Barta bounds for the 5gδ level of CB¹⁰⁺ at R = 1.5

An electron in ℝ³ has H = −½Δ − 6/r_A − 5/r_B in atomic units, with A and B fixed 1.5 apart. With ξ = (r_A+r_B)/1.5 and η = (r_B−r_A)/1.5, 5gδ is ρ²e^(2iφ)f(ξ)g(η), in cylindrical ρ and φ, where f has no node and g has 2 nodes. We enclose its energy E without any integral.

Bounds are rounded outwards (lower ones down, upper ones up). Gaps come from the printed bounds.

For E = −(8/9)p², 2r_Ar_B(H−E) acts on fg as the sum of
X = −(ξ²−1)∂² − 6ξ∂ + p²(ξ²−1) − 16.5ξ and Y = −(1−η²)∂² + 6η∂ + p²(1−η²) − 1.5η.
X's lowest eigenvalue α and Y's third β grow with p and cancel at 5gδ, so α + β ≥ 0 at some p proves E ≥ −(8/9)p². Barta's inequality, applied between the nodes, keeps them within the ranges of Xf/f and Yg/g for trial functions with the right numbers of nodes. These ratios have poles unless Xf and Yg vanish at the nodes.

From below, take p = 1.6717, t = (ξ−1)/(ξ+1) in [0,1), and f = (ξ+1)^(1.9351) e^(−1.6717ξ)h(t). Then Xf/f has the term (3.3434×4.9351 − 16.5)ξ ≥ 0.00001334, and the rest is −12.2751 − 7.6148t − [t(1−t)²h″ + (3 − 4.8166t − 4.8702t²)h′]/h. Put h = exp(∫v dt) with v = 0.8101. That makes the rest
−14.7054 − 4.3691t + 5.2579t² − 0.6563t³,
whose turning and end values are −14.7054 at t = 0, −15.6667 at 0.45 and −14.4729 at 1. Adding the ξ term's 0.00001334, α ≥ −15.667.
Put g = (η+0.3564)(η−0.4222)exp(∫v dη) with v = ℓ + (η+0.3564)(η−0.4222)(−0.0066 − 0.0047η), where ℓ ≈ 0.1499 + 0.2535η has the least degree that makes Yg vanish at −0.3564 and 0.4222. Then Yg/g = 2.7946 − 1.5η − 2.7946η² − (1−η²)(0.2775 + 0.0643η + 0.0489η² − 0.0046η³ − 0.0024η⁴ + (6×10⁻⁵)η⁵ + (2×10⁻⁵)η⁶) + 6η(0.1509 + 0.2547η − 0.0063η² − 0.0047η³) − (−13.1595 − 0.6589η − 1.0338η² + 0.0258η³ + 0.0188η⁴), the last bracket coming from differentiating the factor (η+0.3564)(η−0.4222). That is
15.6766 + 0.0003η − 0.0040η² + 0.0054η³ + 0.0042η⁴ − 0.0047η⁵ − 0.0024η⁶ + (6×10⁻⁵)η⁷ + (2×10⁻⁵)η⁸,
whose turning and end values are 15.6734 at η = −1, 15.6734 at −0.96, 15.6766 at 0.04, 15.6765 at 0.40, 15.6766 at 0.74 and 15.6755 at 1. So β ≥ 15.673, α + β ≥ 0.006, and E ≥ −(8/9)(1.6717)² ≥ −2.4841. Here and below, coefficients are shown rounded, but each step and value uses the exact ones.

From above, take p = 1.6, and f = (ξ+1)^(2.15) e^(−1.6ξ)h(t). Then Xf/f has the term (3.2×5.15 − 16.5)ξ ≤ −0.02, and the rest is −13.33 − 8.923t − [t(1−t)²h″ + (3 − 4.1t − 5.3t²)h′]/h. Put h = exp(∫v dt) with v = 1. That makes the rest
−16.33 − 5.823t + 7.3t² − t³,
whose turning and end values are −16.330 at t = 0, −17.564 at 0.44 and −15.853 at 1. Adding the ξ term's −0.02, α ≤ −15.87.
Put g = (η+0.36)(η−0.42)exp(∫v dη) with v ≈ 0.137 + 0.265η, which makes Yg vanish at −0.36 and 0.42. Then Yg/g = 2.56 − 1.5η − 2.56η² − (1−η²)(0.283 + 0.072η + 0.070η²) + 6η(0.137 + 0.265η) − (−13.119 − 0.578η − 1.059η²)
= 15.396 − 0.175η + 0.302η² + 0.072η³ + 0.070η⁴,
whose turning and end values are 15.870 at η = −1, 15.372 at 0.26 and 15.665 at 1. So β ≤ 15.87, α + β ≤ 0, and E ≤ −(8/9)(1.6)² ≤ −2.27.

At p = 1.6717, α's floor −15.667 becomes −19.89 without the coefficient 0.8101. At p = 1.6717, β's floor 15.673 becomes 13.66 with the node −0.3564 at −0.4064, 11.15 with the node −0.3564 at −0.3064, 10.80 with the node 0.4222 at 0.3722, 13.45 with the node 0.4222 at 0.4722, 15.637 without the coefficient −0.0066 and 15.669 without the coefficient −0.0047. Without (ξ+1)^(1.9351), Xf/f would fall like −6.4698ξ and give no bound.

Tuning p, the nodes and the polynomials in the two exponents, of the listed degrees in t and η, gives these bounds on E. It starts from a fit to the finite-difference results below. The slack is how far the floors lie under α and β at the true p.
degrees | lower | upper | gap/(−E) | slack under α, β | time
0, 2 | −2.91 | −1.94 | 39% | 4, 0.01 | 70 ms
0, 3 | −2.91 | −1.94 | 39% | 4, 0.005 | 70 ms
1, 4 | −2.49 | −2.35 | 5.7% | 0.06, 0.0003 | 70 ms
1, 5 | −2.49 | −2.35 | 5.7% | 0.06, 9×10⁻⁵ | 90 ms
2, 6 | −2.4783 | −2.4741 | 0.17% | 0.02, 2×10⁻⁶ | 0.1 s
3, 8 | −2.47659 | −2.47588 | 0.029% | 0.0007, <10⁻⁶ | 0.1 s
4, 10 | −2.476535 | −2.476490 | 0.0018% | 0.0002, <10⁻⁶ | 0.2 s

Finite differences, uncertified, give E ≈ −2.47651 and α = −β ≈ −15.67, with g vanishing at η ≈ −0.356 and 0.422.